Consistent marginals for a spin-½ chain with XX, XZ and YY terms

Each site n ∈ ℤ has a spin ½, with Pauli matrices Xₙ, Yₙ, Zₙ, and

H = Σₙ [XₙXₙ₊₁ − 0.5 XₙZₙ₊₁ + 2 YₙYₙ₊₁].

Bound the ground-state energy per site, e, by requiring a cluster's density matrix to look translation invariant.

Gaps and percentages come from the printed, rounded numbers, unless stated otherwise.

On sites 1, 2, 3, sharing each term equally among its copies gives

K = (1/2) (X₁X₂ + X₂X₃) − (1/4) (X₁Z₂ + X₂Z₃) + Y₁Y₂ + Y₂Y₃,

whose translates add up to H. The lowest of the 8 levels of K is −2.28803. The lowest is a root of 64λ⁴ − 336λ² + 5. So e ≥ −2.2881 (bounds are verified and rounded outwards). Averaged over translations, the true state has the same reduced density matrix (marginal) on sites 1, 2 and on 2, 3, and minimizing ⟨K⟩ under that condition raises the bound to −2.2748. To see what matters, each row below requires one more operator to have the same mean on all its copies in the cluster. Each was picked for its gain and simplicity, from up to 13 tried at that step.

operator | copies' means in the previous optimal density matrix | e ≥ | part of the full gain so far | lost if only this row is dropped (from unrounded values)
XₙZₙ₊₁ | 0.193, 0.214 | −2.2879 | 2% | 76%
ZₙXₙ₊₁ | −0.201, −0.160 | −2.2780 | 76% | 80%
ZₙZₙ₊₁ | −0.366, −0.427 | −2.2771 | 83% | 21%
XₙXₙ₊₁ | −0.404, −0.386 | −2.2748 | 100% | 17%

The multipliers of these conditions add terms that cancel between translates. Rounded, they give the certificate

K′ = 0.25 X₁X₂ + 0.75 X₂X₃ − 0.75 X₁Z₂ + 0.25 X₂Z₃ + Y₁Y₂ + Y₂Y₃ − 0.5 Z₁X₂ + 0.5 Z₂X₃ + 0.25 Z₁Z₂ − 0.25 Z₂Z₃.

The lowest of the 8 levels of K′ is −(4 + √26)/4 ≈ −2.2748. So e ≥ −2.2748.

Matrix-product states of bond dimension χ give e ≤ −2.006 (χ = 2), −2.155 (χ = 4) and −2.158 (χ = 8 to 32). The best product state found has −2.000, so the correlation energy is about 0.158. The table's three lower bounds impose no condition, equal means for the terms of H, and equal marginals. The gap from the third to −2.158 is given relative to the correlation energy.

cluster | states | no condition | terms of H | marginals | gap | time
1, 2 | 4 | −3.119 | −3.119 | −3.119 | 608% | 0.2 s
1, 2, 3 | 8 | −2.2881 | −2.2879 | −2.2748 | 74% | 0.01 s
1…4 | 16 | −2.382 | −2.282 | −2.2748 | 74% | 0.01 s
1…5 | 32 | −2.234 | −2.194 | −2.191 | 21% | 0.02 s
1…6 | 64 | −2.262 | −2.193 | −2.191 | 21% | 0.1 s
1…7 | 128 | −2.211 | −2.171 | −2.170 | 7.6% | 2 s

Hence −2.170 ≤ e ≤ −2.158. The lower bound comes from the marginals on sites 1…7, by a separate certificate that is not printed. On sites 1…7, operators outside H close 8% of the gap left at −2.171.

uncertified mean | optimum on 3 spins | on 7 | trial state
XₙXₙ₊₁ | −0.392 | −0.295 | −0.258
XₙZₙ₊₁ | 0.196 | 0.131 | 0.124
YₙYₙ₊₁ | −0.892 | −0.905 | −0.919
ZₙXₙ₊₁ | −0.196 | −0.121 | −0.115
ZₙZₙ₊₁ | −0.392 | −0.274 | −0.242

The optimum has entropy 1.00 bits on sites 1, 2, 3 but 1.15 on 1, 2, a drop that no translation-invariant state can have. On 1…7 the drop is 0.20 bits.

With coefficient g on O = YₙYₙ₊₁, equal marginals within sites 1…6 and freshly optimized trial states with χ ≤ 16 give:

g | e ≥ | e ≤ | product state | gap | ⟨O⟩ at the optimum | in the trial state
0.5 | −1.1156 | −1.1061 | −1.0590 | 20% | −0.279 | −0.218
1 | −1.373 | −1.327 | −1.059 | 17% | −0.704 | −0.652
2 | −2.191 | −2.158 | −2.000 | 21% | −0.896 | −0.919
3 | −3.122 | −3.104 | −3.000 | 17% | −0.955 | −0.965
4 | −4.089 | −4.078 | −4.000 | 14% | −0.976 | −0.980